CH₃ torsion in 2-methylphenol: the A–E splitting

The CH₃ group of 2-methylphenol (SMILES Cc1ccccc1O), with the dihedral C(also bonded to C and C)–C–O–H near 180°, turns about its C–C bond. In cm⁻¹, on 2π-periodic functions,

H = −5.39 d²/dφ² + V, V = 373(1 − cos 3φ)/2 − 11(1 − cos 6φ)/2.

V was fitted to MP2/def2-TZVP energies along a relaxed scan, and F = 5.39 comes from the reduced moment of inertia; the rounded numbers define H.

H mixes the waves exp(imφ) only within a class of m modulo 3. Let E_A and E_E be the lowest levels for m ≡ 0 and m ≡ 1, and bound δ = E_E − E_A. All claims are about this model, not about experiment.

Bounds, including derived ones, are rounded outwards (lower ones down, upper ones up). Widths, ratios and the difference of two Ritz values come from the printed numbers.

With c = cos 3φ, V = 175.5 − 186.5c + 11c² ≥ 0. The positive function exp(bc) has local energy Hψ/ψ = V + 48.51(bc − b²(1 − c²)). At b = 1.2 that is 105.6456 − 128.288c + 80.8544c², least at c = 0.793, so by Barta's inequality both levels are at least 54.75.

In plane waves the diagonal is 5.39m² + 181, and m is coupled to m ± 3 by −93.25 and to m ± 6 by 2.75. For E_E keep the 3 waves m = −2, 1, 4, whose diagonal entries are 202.56, 186.39, 267.24. The lowest eigenvector of this block is about (0.546, 0.757, 0.359), and gives E_E ≤ 75.0.

Since V ≥ 0 and E_E ≤ 75, on the omitted waves H − E_E is at least the diagonal matrix 5.39m² − 75, which is 59.75 at m = −5, 189.11 at m = 7, 269.96 at m = −8 and 464 at m = 10, and larger beyond. Eliminating them (a Schur complement) therefore takes at most Σₘ H_am H_mb/(5.39m² − 75) from the block, as a matrix in a and b. The corners lose 93.25²/59.75 + 2.75²/269.96 = 145.56 at m = −2 and 93.25²/189.11 + 2.75²/464 = 45.998 at m = 4; the off-diagonal entries beside them lose −4.29 and −1.36, and the diagonal loses 0.167 at m = 1. With 3.4 subtracted from its diagonal, the lowered block has the positive pivots 53.60, 35.18, 0.92. So E_E ≥ 3.4.

Keeping more waves of least |m| in each class gives:

waves | E_A | E_E | δ | width/final δ | time
1 | ≤ 181.0 | ≤ 186.4 | no bound | – | 1 ms
3 | [41.5, 72.3] | [3.4, 75.0] | [−69, 34] | 6200 | 8 ms
5 | [60.78, 61.50] | [60.4, 61.9] | [−1.1, 1.2] | 140 | 20 ms
7 | [61.0167, 61.0239] | [61.030, 61.050] | [0.006, 0.034] | 1.7 | 30 ms
9 | [61.018154, 61.018176] | [61.034730, 61.034816] | [0.01655, 0.01667] | 0.0072 | 50 ms
11 | [61.01815757, 61.01815758] | [61.03474375, 61.03474384] | [0.01658617, 0.01658627] | 6.0×10⁻⁶ | 80 ms

With 1 wave the omitted floor, 48.51 at |m| = 3, is not above the rounded upper bound 181, so E_A has no Schur bound. Barta's bound misses E_A by 6.3, or 380 times δ, and the Schur bound overtakes it with 5 waves. The two levels' brackets separate with 7 waves. The difference of two Ritz values is no bound: with 5 waves it is 0.40. For 2-methylphenol the splitting is 497.24 to 497.25 MHz, 0.00308 of the free rotor's value 5.39 cm⁻¹.

Changing one thing at a time:

change | waves | E_A | δ | lower end/0.01658617
CD₃ (F = 2.75) | 15 | [44.076, 44.077] | [0.0001844, 0.0001845] | 0.0111
CT₃ (F = 1.87) | 17 | [36.511, 36.512] | [6.629×10⁻⁶, 6.630×10⁻⁶] | 0.000400
cos 6φ term dropped | 13 | [64.055, 64.056] | [0.0149734, 0.0149735] | 0.903
coefficient 373 lowered to 320 | 11 | [55.859, 55.860] | [0.03326, 0.03327] | 2.01
coefficient 373 raised to 430 | 11 | [66.147, 66.148] | [0.008192, 0.008194] | 0.494

Without the term in cos 6φ H is Mathieu's operator with q = 373/48.51 ≈ 7.68914. The deep-well formula 291.06·√(2/π)·q^(3/4)·exp(−4√q) gives 0.01634, which is 1.09 times the certified 0.0149734.

Gaps and ratios use the printed bounds unless stated. Intermediate decimals and uncertified values are each rounded from full precision. The final splitting is the row with 11 waves.